A particle on a graph of eight sites and nine bonds with one lead

A particle hops with amplitude −1 along the bonds 1–2, 1–3, 2–4, 3–4, 3–5, 4–6, 5–6, 6–7, 6–8, and along semi-infinite chains: one at site 3. The graph's sites have energies ε, and the chains' sites 0. Is the bottom of the spectrum, E₀, a bound state below the band edge −2?
  (a) ε = (0, 0, 0, 1, 0, 1, 1, 0)
  (b) ε = (0, −1, 1, −1, −1, −1, 1, 0)
  (c) ε = (1, −1, 0, −1, 1, −1, 1, 0)
  (d) ε = (0, 0, 0, 0, 0, 0, 0, 0)

Bounds are rounded outwards (lower ones down, upper ones up). Percentages come from the rounded numbers as printed.

(a) No hopping is positive, so for any positive ψ, H minus the ratios Hψ/ψ is a sum of squares. The least ratio is therefore a lower bound, even if ψ is not normalizable. Let ψ change by a factor x with each step out along a chain, where the ratio is then −x − 1/x. With x = 5/9 and ψ = (17, 14, 27, 16, 17, 13, 4, 6), Hψ on the graph is
  −14 − 27 = −41, −17 − 16 = −33, −17 − 16 − 17 − 15 = −65, 16 − 14 − 27 − 13 = −38, −27 − 13 = −40, 13 − 16 − 17 − 4 − 6 = −30, 4 − 13 = −9, −13
The least ratio is −41/17 there and −106/45 outside, so E₀ ≥ −41/17 ≥ −2.4118.

For an upper bound, take x = 1/2 and ψ = (5, 4, 8, 5, 5, 4, 1, 2). A chain at site i has the amplitudes ψᵢx, ψᵢx², …, which add ψᵢ²x²/(1 − x²) to the squared norm and −2ψᵢ²x/(1 − x²) to the energy. Over the chains Σψᵢ² = 64, so ⟨H⟩ = [−2(20 + 40 + 20 + 40 + 40 + 20 + 20 + 4 + 8) + 25 + 16 + 1 − 64·(4/3)]/[176 + 64·(1/3)] = −701/296 ≤ −2.3682. As that is below −2, the particle binds.

Hence −2.4118 ≤ E₀ ≤ −2.3682, a gap of 12% of the trial state's binding energy (2.3682 − 2 = 0.3682). Numerically (uncertified) E₀ ≈ −2.3749, so the lower bound has 85% of the slack.

(b) With x = 3/8 and ψ = (9, 15, 13, 24, 17, 25, 6, 8), Hψ is
  −15 − 13 = −28, −15 − 9 − 24 = −48, 13 − 9 − 24 − 17 − 39/8 = −335/8, −24 − 15 − 13 − 25 = −77, −17 − 13 − 25 = −55, −25 − 24 − 17 − 6 − 8 = −80, 6 − 25 = −19, −25
The least ratio is −55/17 there and −73/24 outside, so E₀ ≥ −55/17 ≥ −3.2353.

For an upper bound, take x = 1/3 and ψ = (3, 5, 5, 9, 6, 9, 2, 3). Over the chains Σψᵢ² = 25, so ⟨H⟩ = [−2(15 + 15 + 45 + 45 + 30 + 81 + 54 + 18 + 27) − 25 + 25 − 81 − 36 − 81 + 4 − 25·(3/4)]/[270 + 25·(1/8)] = −6982/2185 ≤ −3.1954. As that is below −2, the particle binds.

Hence −3.2353 ≤ E₀ ≤ −3.1954, a gap of 3.3% of the trial state's binding energy (3.1954 − 2 = 1.1954). Numerically E₀ ≈ −3.2009, so the lower bound has 86% of the slack.

(c) With x = 4/11 and ψ = (9, 19, 18, 30, 11, 27, 7, 9), Hψ is
  9 − 19 − 18 = −28, −19 − 9 − 30 = −58, −9 − 30 − 11 − 72/11 = −622/11, −30 − 19 − 18 − 27 = −94, 11 − 18 − 27 = −34, −27 − 30 − 11 − 7 − 9 = −84, 7 − 27 = −20, −27
The least ratio is −311/99 there and −137/44 outside, so E₀ ≥ −311/99 ≥ −3.1415.

For an upper bound, take x = 1/3 and ψ = (2, 5, 5, 8, 3, 7, 2, 2). Over the chains Σψᵢ² = 25, so ⟨H⟩ = [−2(10 + 10 + 40 + 40 + 15 + 56 + 21 + 14 + 14) + 4 − 25 − 64 + 9 − 49 + 4 − 25·(3/4)]/[184 + 25·(1/8)] = −1546/499 ≤ −3.0981. As that is below −2, the particle binds.

Hence −3.1415 ≤ E₀ ≤ −3.0981, a gap of 4.0% of the trial state's binding energy (3.0981 − 2 = 1.0981). Numerically E₀ ≈ −3.1063, so the lower bound has 81% of the slack.

(d) With x = 1/2 and ψ = (17, 16, 29, 26, 20, 24, 9, 9), Hψ is
  −16 − 29 = −45, −17 − 26 = −43, −17 − 26 − 20 − 29/2 = −155/2, −16 − 29 − 24 = −69, −29 − 24 = −53, −26 − 20 − 9 − 9 = −64, −24, −24
The least ratio is −43/16 there and −5/2 outside, so E₀ ≥ −43/16 = −2.6875.

For an upper bound, take x = 1/2 and ψ = (5, 5, 9, 8, 6, 8, 3, 3). Over the chains Σψᵢ² = 81, so ⟨H⟩ = [−2(25 + 45 + 40 + 72 + 54 + 64 + 48 + 24 + 24) − 81·(4/3)]/[313 + 81·(1/3)] = −45/17 ≤ −2.6470. As that is below −2, the particle binds.

Hence −2.6875 ≤ E₀ ≤ −2.6470, a gap of 6.3% of the trial state's binding energy (2.647 − 2 = 0.647). Numerically E₀ ≈ −2.6517, so the lower bound has 88% of the slack.